Sums of squares for the gap of a qutrit chain with a matrix-product ground state

On an infinite chain with the states |0⟩, |1⟩, |2⟩, Ω has amplitudes ⋯A(s₁)A(s₂)⋯, where
A(0) = [[1,1], [2,−2]]
A(1) = [[0,0], [2,2]]
A(2) = [[1,−2], [−2,−1]]
In H = Σhᵢ, each h projects 2 adjacent sites on the kernel of their density matrix in Ω. Bound the bulk gap Δ.

All bounds are rounded outwards (lower ones down, upper ones up). The percentage width comes from the printed bounds, as does the factor after “at least”, which is rounded down.

The entries of A(s₁)A(s₂) give the 2-site states that occur in Ω:
(1,1): 3|00⟩ + 2|01⟩ − |02⟩ − 3|20⟩ − 4|21⟩ + 5|22⟩
(1,2): −|00⟩ + 2|01⟩ − 3|02⟩ + 5|20⟩ − 4|21⟩
(2,1): −2|00⟩ − 4|01⟩ + 6|02⟩ + 6|10⟩ + 4|11⟩ − 2|12⟩ − 4|20⟩ − 2|21⟩
(2,2): 6|00⟩ − 4|01⟩ − 2|02⟩ − 2|10⟩ + 4|11⟩ − 6|12⟩ − 2|21⟩ + 5|22⟩
They span 4 of 9 dimensions. Products of length 2 span all 2×2 matrices and 3 sites have exactly 4 zero-energy states. So on any longer stretch those differ only by their end indices, and Ω is the infinite chain's only one. The range of h is the orthogonal complement, spanned by these vectors:
|00⟩ + |01⟩ + 2|02⟩ − |11⟩ − |12⟩ + |20⟩
2|01⟩ + |10⟩ − 2|12⟩ + |21⟩
|00⟩ + 3|01⟩ + 2|02⟩ − |10⟩ + 4|11⟩ + |12⟩ + |20⟩ + |21⟩
3|00⟩ + 2|01⟩ + 2|11⟩ − |20⟩ − |21⟩ − 4|22⟩
4|00⟩ + |01⟩ + 4|10⟩ + |11⟩ + 2|12⟩ + 2|20⟩ + 2|21⟩

The transfer map E(X) = ΣA(s)XA(s)ᵀ is [[2,−1,−1,5], [0,−3,6,0], [0,6,−3,0], [12,2,2,9]] on X₁₁,X₁₂,X₂₁,X₂₂. From (x + 9)(x + 3)(x − 3)(x − 14) = 0 its top eigenvalue is λ = 14, with left eigenvector L = [[11,1], [1,11]] and right R = diag(5, 12). The next in modulus is −9, so the correlation length is 2.26.

One site has density matrix [[907,−274,−129], [−274,748,−522], [−129,−522,963]]/2618. A single mode Σₓe^(ikx)(Oₓ − ⟨O⟩)Ω is orthogonal to Ω, so Δ is at most its energy f/S, where f and S are the Fourier sums over all x of ⟨O₀†HOₓ⟩ and of the connected Cₓ = ⟨O₀†Oₓ⟩. Cₓ and S come from unrounded values:
O | ⟨O⟩ | C₀, C₁, C₂ | f | k | S | Δ ≤
|0⟩⟨0| | 0.346 | 0.226, 0.0272, 0.00714 | 0.305 + 0.0291 cos k | 0 | 0.298 | 1.13
|0⟩⟨1| | −0.105 | 0.275, −0.0178, 0.0151 | 0.248 + 0.105 cos k | π | 0.432 | 0.332
|0⟩⟨2| | −0.0493 | 0.365, −0.0931, 0.0707 | 0.358 + 0.0146 cos k | π | 0.944 | 0.364
|1⟩⟨0| | −0.105 | 0.335, −0.0178, 0.0151 | 0.362 + 0.0647 cos k | π | 0.493 | 0.604
|1⟩⟨1| | 2/7 | 10/49, 0, 0 | 0.2274 − 0.05783 cos k | 0 | 10/49 | 0.831
|1⟩⟨2| | −0.199 | 0.328, 0.0184, 0.0119 | 0.385 + 0.0367 cos k | π | 0.332 | 1.05
|2⟩⟨0| | −0.0493 | 0.344, −0.0931, 0.0707 | 0.2867 − 0.003862 cos k | π | 0.9228 | 0.315
|2⟩⟨1| | −0.199 | 0.246, 0.0184, 0.0119 | 0.2628 + 0.04819 cos k | π | 0.2503 | 0.858
|2⟩⟨2| | 0.368 | 0.233, −0.00775, 0.00152 | 0.295 + 0.0143 cos k | π | 0.252 | 1.12
Optimizing a plane wave of one tensor B that replaces the A's on 1, 2, 3, 4, 5 sites (8, 24, 72, 216, 648 parameters, 3 s) gives Δ ≤ 0.0598, 0.05871, 0.05861, 0.05860, 0.05860 at k = π.

Lower bounds. Let εₘ be the least nonzero level of m consecutive terms with open ends. Terms more than 1 apart commute, so their products are ≥ 0, and ‖h‖ ≤ 1. Squaring the block and adding its translates, as Knabe did, then gives Δ ≥ (mεₘ − 1)/(m − 1), which no length below makes positive. More flexibly, a semidefinite program makes Σᵢⱼhᵢhⱼ/(m − |i − j|) − γΣhᵢ/m + Y⊗1 − 1⊗Y ≥ 0 on the block, where Y acts on the excited states of m − 1 terms, within each class of strings that they connect. Over all translates Y cancels and only distant products are missing, so H² ≥ γH and Δ ≥ γ.
m | largest matrix | εₘ ≥ | unknowns in Y | γ | seconds
2 | 27 | 0.2066 | 15 | fails (≈ −0.064) | 0.02
3 | 81 | 0.1788 | 276 | 0.0539 | 0.1
4 | 243 | 0.1495 | 3003 | 0.05801 | 9.6

What mattered at m = 3. Each version of that inequality is limited by a worst block state (uncertified), whose products at distance 0, 1, … add up to about the best γ, in units of its energy. With Y = 0 it has 30, 50, 20% of its energy on successive terms, whereas Y forces equal shares.
version | products by distance | γ
Y = 0 | 1.000, −1.235, 0.009 | none
no products beyond distance 1 | 1.0000, −0.9810 | 0.0189
full | 1.0000, −0.9554, 0.0093 | 0.0539

So 0.05801 ≤ Δ ≤ 0.05860, a width of 1.0% of the upper bound. The level ε₄ exceeds Δ by a factor of at least 2.5. A ring of 9 sites has gap 0.0928 (uncertified), but these bounds are for the infinite chain.